Zero-point isotope shift between ¹²¹Sb³¹P and ¹²³Sb³¹P

The ¹Σ⁺ state of ¹²¹Sb³¹P, not rotating, is modelled in cm⁻¹ on the whole line by

H = −1.538292 d²/dx² + V, V = 39840y² + 1100y³ − 100y⁴ − 700y⁵, y = 1 − e⁻ˣ < 1.

Here x = 1.5(r − 2.231) for a bond length r in Å, and the reduced mass 24.657 u gives the kinetic coefficient K = 1.538292. V was fitted to CCSD(T)/def2-TZVPP energies from 1.99 to 2.50 Å (rms error 0.6 cm⁻¹ about its unrounded minimum) and made to keep a single well outside that range; the rounded numbers define H.

For ¹²³Sb³¹P (reduced mass 24.73912 u) V is the same and K = 1.533186. With E(K) the lowest eigenvalue, bound Δ = E(1.538292) − E(1.533186), and the rms spread of r in ¹²¹Sb³¹P. All claims are about this model, not about experiment.

Bounds, including derived ones and any figure marked "at least", are rounded outwards (lower ones down, upper ones up). Percentages of Δ come from the printed bounds, and ⟨V⟩ is the printed upper bound less the kinetic energy.

Sturm's theorem gives V ≥ 39253y², a Morse curve, so at each K used below

E(K) ≥ √(39253K) − K/4.

This is 245.34 for ¹²¹Sb³¹P and 244.93 for ¹²³Sb³¹P. The state exp(−px − be⁻ˣ) has kinetic energy Kp/2. For ¹²¹Sb³¹P, p = 160.52 and b = 161 give 123.463316 and ⟨V⟩ ≈ 123.718520, so E ≤ 247.181836, with energy variance 0.2512. For ¹²³Sb³¹P, p = 160.72 and b = 161.2 give 123.206827 and ⟨V⟩ ≈ 123.565033, so E ≤ 246.771860, with energy variance 0.2124. From V ≥ 39200y², the next levels are at least 733.2 and 732. Temple's inequality subtracts 0.2512/486.02 and 0.2124/485.23, leaving the lower bounds 247.181318 and 246.771422.

Subtracting gives −1.5 ≤ Δ ≤ 2.3 with the Morse bound, which does not even fix the sign. But H is linear in K, so E(K) is concave, and the slope Δ/0.005106 lies between those of chords reaching a distance h further out on either side, to fictitious masses. Errors in E are then multiplied by 0.005106/h, while curvature costs more as h grows. With h = 0.2, the Morse formula gives E(1.738292) ≥ 260.78 and E(1.333186) ≥ 228.42, so

(260.78 − 247.181836)/0.2 ≤ Δ/0.005106 ≤ (246.77186 − 228.42)/0.2, or 0.34 ≤ Δ ≤ 0.47.

The table repeats this with three grades of bound on E, each also calculated at the fictitious masses. The last multiplies the trial state by a sextic in y (5 ms per mass), which gives [247.1816643, 247.1816644] and [246.7717183, 246.7717184] for the two real ones.

Δ from | Morse | Temple | Temple, 7 functions
subtraction | [−1.5, 2.3] | [0.40945, 0.41042] | [0.4099459, 0.4099461]
h = 0.8 | [0.35, 0.50] | [0.36, 0.49] | [0.36, 0.49]
h = 0.2 | [0.34, 0.47] | [0.397, 0.425] | [0.397, 0.425]
h = 0.06 | [0.24, 0.57] | [0.4056, 0.4145] | [0.4056, 0.4144]
h = 0.02 | [−0.07, 0.88] | [0.4081, 0.4118] | [0.4082, 0.4117]
h = 0.003 | [−2.8, 3.6] | [0.4085, 0.4113] | [0.4094, 0.4105]

With the Morse bound, chords at h = 0.2 narrow the width from 927% of Δ to 32%. With Temple's, subtraction (0.24% of Δ) beats the best chords (0.68%, at h = 0.003). With 7 functions, subtraction (4.9×10⁻⁵% of Δ) beats the best chords (0.27%, at h = 0.003). The table's best ends give 0.4099459 ≤ Δ ≤ 0.4099461 cm⁻¹. The harmonic rule √39840·(√1.538292 − √1.533186) = 0.4111989 is too high by at least 0.0012; less the Morse term 0.005106/4 it is 0.4099224, too low by at least 2.3×10⁻⁵.

The slope dE/dK is ⟨−d²/dx²⟩. Chords to K = 1.538292 ± 0.002, with 11 functions, put it between 80.194 and 80.247, so Heisenberg's inequality gives Var x ≥ 1/(4·80.247). In the other direction, the sum rule Σₙ(Eₙ − E₀)|x₀ₙ|² = 1.538292 gives Var x ≤ 1.538292/(E₁ − E₀). From V ≥ 39300(y + 0.0005)² − 1, E₂ ≥ 1219, and Lehmann's method with 10 functions proves E₁ − E₀ ≥ 492.152. Dividing by the scale 1.5 Å⁻¹, the rms spread of r in ¹²¹Sb³¹P lies in [3.7210, 3.7272] pm. A grid solution has 3.7244 pm, with 0.30% of the sum rule beyond n = 1 (both uncertified). The harmonic value 3.71598 pm is too low by at least 0.0050 pm.

Gaps and ratios use the printed bounds unless stated. Intermediate decimals and uncertified values are each rounded from full precision.